The order of the low levels of He₂H³⁺ (isosceles triangle with apex angle 120°, R = 0.8 bohr)

Two electrons move in the continuum around fixed nuclei: He(1) and He(2) are each a distance R from H, at an angle of 120°, where R = 0.8. In atomic units Ĥ = h₁ + h₂ + 1/r₁₂, with h = −∇²/2 − 2/r_He(1) − 1/r_H − 2/r_He(2). Energies omit the nuclear repulsion, 2·2/0.8 + 4/1.3856 ≈ 7.887. The point group is C2v, with He(1) at (0, 0.69, −0.08), H at (0, 0, 0.32) and He(2) at (0, −0.69, −0.08). Levels are numbered 1¹A₁, 2¹A₁, … in each sector. How much of their order can be proved?

Bounds are rounded outwards (lower ones down, upper ones up). Gaps come from the printed numbers.

The states of h below −0.66 are counted by the eigenvalues above 1 of its Birman–Schwinger kernel. Expanding that in 1950 Sturmians, with a bound on the rest, shows that eigenvalue number 30 is at most 0.958, so there are only 29: 12×a₁ + 7×b₂ + 7×b₁ + 3×a₂. Gaussian orbitals |i⟩ approximate those, and 3×a₁ + a₂ + 2×b₂ + b₁ more allow for correlation. Bounds on their residuals prove h ≥ Σ eᵢ|i⟩⟨i| − 0.66(1 − P), where P projects on all 36. These are the main ones used below, with their radius about the centre of charge, their mean inverse distance from each kind of centre (which shows where they sit) and their e:

orbital | √⟨r²⟩ | ⟨1/r_He(1)⟩ | ⟨1/r_H⟩ | e
1a₁ | 0.813 | 1.47 | 1.63 | −5.248
1b₂ | 1.05 | 1.55 | 1.09 | −3.843
2a₁ | 1.38 | 0.84 | 1.06 | −2.494
1b₁ | 1.47 | 0.78 | 0.85 | −2.365
3a₁ | 2.0 | 0.64 | 0.74 | −1.945
4a₁ | 1.9 | 0.76 | 0.68 | −1.634
2b₂ | 2.5 | 0.57 | 0.51 | −1.485
3b₂ | 2.3 | 0.57 | 0.55 | −1.427
1a₂ | 2.2 | 0.57 | 0.55 | −1.415

Without repulsion a configuration has its bare energy, the sum of its e. A state with an electron outside P is only known to lie above −5.248 − 0.66 = −5.908, a ceiling on every bound from these orbitals. Bazley's projection restores part of the repulsion: by Cauchy–Schwarz, 1/r₁₂ is at least the operator that is (Q r₁₂ Q)⁻¹ on a set Q of configurations and 0 elsewhere, so that replacement lowers every level. Here Q holds all 1296 products, and the true Ĥ in the same space gives upper bounds (45 s). Each gap is relative to the level's distance below the one-electron ion at −5.245.

level | leading configuration (uncertified) | its bare energy | lower | upper | gap
1¹A₁ | (1a₁)² 97% | −5.248 − 5.248 = −10.496 | −9.394 | −9.334 | 1.5%
1³B₂ | 1a₁ 1b₂ over 99% | −5.248 − 3.843 = −9.091 | −8.353 | −8.337 | 0.52%
1¹B₂ | 1a₁ 1b₂ 96% | −5.248 − 3.843 = −9.091 | −7.877 | −7.773 | 4.1%
1³A₁ | 1a₁ 2a₁ 98% | −5.248 − 2.494 = −7.742 | −7.054 | −7.034 | 1.1%
1³B₁ | 1a₁ 1b₁ 98% | −5.248 − 2.365 = −7.613 | −6.950 | −6.931 | 1.1%
2¹A₁ | 1a₁ 2a₁ 88% | −5.248 − 2.494 = −7.742 | −6.937 | −6.886 | 3.1%
1¹B₁ | 1a₁ 1b₁ 94% | −5.248 − 2.365 = −7.613 | −6.853 | −6.808 | 2.9%
3¹A₁ | (1b₂)² 79% | −3.843 − 3.843 = −7.686 | −6.757 | −6.694 | 4.3%
2³A₁ | 1a₁ 3a₁ 96% | −5.248 − 1.945 = −7.193 | −6.668 | −6.655 | 0.92%
4¹A₁ | 1a₁ 3a₁ 90% | −5.248 − 1.945 = −7.193 | −6.603 | −6.570 | 2.5%
3³A₁ | 1a₁ 4a₁ 92% | −5.248 − 1.634 = −6.882 | −6.317 | −6.288 | 2.8%
2³B₂ | 1a₁ 2b₂ 91% | −5.248 − 1.485 = −6.733 | −6.298 | −6.285 | 1.3%
2¹B₂ | 1a₁ 2b₂ 89% | −5.248 − 1.485 = −6.733 | −6.270 | −6.243 | 2.7%
5¹A₁ | 1a₁ 4a₁ 71% | −5.248 − 1.634 = −6.882 | −6.255 | −6.191 | 6.8%
3³B₂ | 1a₁ 3b₂ 88% | −5.248 − 1.427 = −6.675 | −6.195 | −6.174 | 2.3%
3¹B₂ | 1a₁ 3b₂ 88% | −5.248 − 1.427 = −6.675 | −6.194 | −6.172 | 2.4%
1³A₂ | 1a₁ 1a₂ 93% | −5.248 − 1.415 = −6.663 | −6.185 | −6.165 | 2.2%
1¹A₂ | 1a₁ 1a₂ 90% | −5.248 − 1.415 = −6.663 | −6.184 | −6.163 | 2.3%

The same calculation puts every other level at −6.102 or above, so exactly 10·1 + 8·3 = 34 states lie lower, counting each level's spin and spatial degeneracy. The proved order is 1¹A₁ < 1³B₂ < 1¹B₂ < 1³A₁ < {1³B₁, 2¹A₁} < 1¹B₁ < 3¹A₁ < 2³A₁ < 4¹A₁ < {3³A₁, 2³B₂} < {2¹B₂, 5¹A₁, 3³B₂, 3¹B₂, 1³A₂, 1¹A₂}, with chains of overlapping enclosures in braces. Within braces, 2¹B₂ lies below 3³B₂, 3¹B₂, 1³A₂ and 1¹A₂; 5¹A₁ lies below 1³A₂ and 1¹A₂. Repulsion puts 2³B₂ below 5¹A₁, although 1a₁ 2b₂ starts 0.149 above 1a₁ 4a₁.

Separate Temple–Lehmann bounds with correlated Gaussians narrow 1¹A₁ to [−9.33867171, −9.33866593], 1³B₂ to [−8.33844248, −8.33843598] and 1¹B₂ to [−7.7845770, −7.7845593].

Where one configuration makes up at least half of both a triplet and a singlet of the same symmetry, the best of these enclosures test Hund's rule. The means are those of the pure configuration in each spin:

configuration | levels | ⟨r₁₂⟩ | ⟨1/r₁₂⟩ | singlet − triplet | lower level
1a₁ 1b₂ | 1³B₂, 1¹B₂ | 1.48, 0.941 | 0.768, 1.43 | [0.55385898, 0.55388318] | triplet
1a₁ 2a₁ | 1³A₁, 2¹A₁ | 1.59, 1.37 | 0.736, 0.964 | [0.097, 0.168] | triplet
1a₁ 1b₁ | 1³B₁, 1¹B₁ | 1.65, 1.46 | 0.710, 0.888 | [0.078, 0.142] | triplet
1a₁ 3a₁ | 2³A₁, 4¹A₁ | 2.06, 2.01 | 0.567, 0.698 | [0.052, 0.098] | triplet
1a₁ 4a₁ | 3³A₁, 5¹A₁ | 1.90, 1.87 | 0.631, 0.718 | [0.033, 0.126] | triplet
1a₁ 2b₂ | 2³B₂, 2¹B₂ | 2.50, 2.49 | 0.477, 0.533 | [0.015, 0.055] | triplet
1a₁ 3b₂ | 3³B₂, 3¹B₂ | 2.24, 2.22 | 0.533, 0.572 | [−0.020, 0.023] | undecided
1a₁ 1a₂ | 1³A₂, 1¹A₂ | 2.21, 2.19 | 0.537, 0.569 | [−0.019, 0.022] | undecided